Anharmonic zero-point energy of GaH₂

In dimensionless normal coordinates q ∈ ℝ³, without rotational and Coriolis terms, model GaH₂ by H = Σωᵢ(pᵢ² + qᵢ²)/2 + V₃ + V₄ + 0.3Σqᵢ⁶, with pᵢ = −i∂ᵢ. In cm⁻¹, ω₁ = 1822 (Ga–H stretch), ω₂ = 1750 (Ga–H stretch) and ω₃ = 735 (bend), and

V₃ = −387q₁²q₂ + 38q₁²q₃ − 137q₂³ + 82q₂q₃² − 13q₃³,
V₄ = 12q₁⁴ + 72q₁²q₂² − 36q₁²q₃² + 13q₂⁴ − 39q₂²q₃² + 2.7q₃⁴.

These are the leading terms, rounded, of a fit to B3LYP/def2-TZVPP gradients, and the sextic wall is added by hand. Bound the lowest eigenvalue E. All claims are about this model, not about experiment.

Bounds, including any figure marked "at least", are rounded outwards (lower ones down, upper ones up), and the threshold for t is rounded up. Widths and percentages come from the printed numbers.

The wall is needed. Without it, the potential along q = t(0, 1, 1) is 1242.5t² − 68t³ − 23.3t⁴, negative beyond t = 5.99, so a wave packet moved out there has arbitrarily low energy.

The harmonic ground state has energy 2153.5, plus ¾(12 + 13 + 2.7) + ¼(72 − 36 − 39) = 20.025 from V₄ and 1.6875 from the wall. So E ≤ 2175.2125. At second order, V₃'s mean slopes lower this by 358²/3500 + 0.5²/1470 = 36.62, and its three-quantum states by 10.28 (6.94 from q₁²q₂). The result, 2128.31, is no bound.

For polynomials Wᵢ(q), ‖(∂ᵢ + Wᵢ)ψ‖² ≥ 0 says that pᵢ² ≥ ∂ᵢWᵢ − Wᵢ². So E ≥ L if the potential plus Σωᵢ(∂ᵢWᵢ − Wᵢ²)/2 − L is a sum of squares. A semidefinite program finds W and Gram matrices of sizes 13 and 7, which are then made exact and checked. The slack is the distance from L to the best upper bound, 2130.75, relative to the 44.5 by which the harmonic state lies above that.

terms in Wᵢ | coefficients | L | slack | time
linear | 7 | 1391.0 | 1660% | 100 ms
linear, and qᵢ², qᵢ³ | 12 | 1898.7 | 521% | 100 ms
any quadratic (without qᵢ³) | 17 | 1965.8 | 371% | 100 ms
cubic in qᵢ and one other mode | 30 | 2122.8 | 18% | 100 ms
any cubic | 33 | 2122.8 | 18% | 100 ms

Ritz's method gives E ≤ 2139.95 with up to 2 quanta (10 states), 2130.83 with up to 4 quanta (35 states), 2130.76 with up to 6 quanta (84 states) and 2130.75 with up to 14 quanta (680 states).

The last certificate's largest terms are

W₁ ≈ 0.996q₁ − 0.139q₁q₂ + 0.012q₁q₃ − 0.01q₁q₃² + 0.007q₁q₂²
W₂ ≈ 0.995q₂ − 0.139 − 0.077q₂² − 0.069q₁² + 0.022q₃²
W₃ ≈ 0.987q₃ + 0.056q₂q₃ − 0.025q₂²q₃ − 0.022q₁²q₃ + 0.022q₁²

To first order, −387q₁²q₂ calls for 2·(−387)/5394 = −0.14 as the coefficient of q₁q₂ in W₁; the optimum has −0.14. The dual program is a relaxation: it minimizes the energy over moments of q that obey just these inequalities. The next table gives the fall in L when one Wᵢ alone is kept linear, and uncertified moments for linear W / cubic W / the best Ritz state.

mode | loss | ⟨q⟩ | ⟨q²⟩ | ⟨q⁴⟩
1 (1822) | 160 | 0 | 0.775 / 0.519 / 0.514 | 15.71 / 0.65 / 0.79
2 (1750) | 130 | 0.085 / 0.206 / 0.201 | 0.704 / 0.564 / 0.556 | 12.30 / 0.78 / 0.96
3 (735) | 8.7 | −0.052 / 0.0002 / 7×10⁻⁶ | 1.056 / 0.512 / 0.510 | 27.11 / 0.79 / 0.78

Of the first row's slack, the second row (one-mode terms) removes 69%, and the fourth (those and pairs of modes) 98.9%. For this model of GaH₂, 2122.8 ≤ E ≤ 2130.75, a width of 0.37% of E. The harmonic value 2153.5 is too high by at least 22, and the second-order one is not excluded. With the wall raised from 0.3, the same methods give [2128.1, 2134.8] (width 6.7) at 0.9 and [2138.0, 2147.9] (width 9.9) at 3.

Gaps and ratios use the printed bounds unless stated. Intermediate decimals and uncertified values are each rounded from full precision. The final lower bound is the row 'any cubic', and needs its whole certificate, not just the terms printed.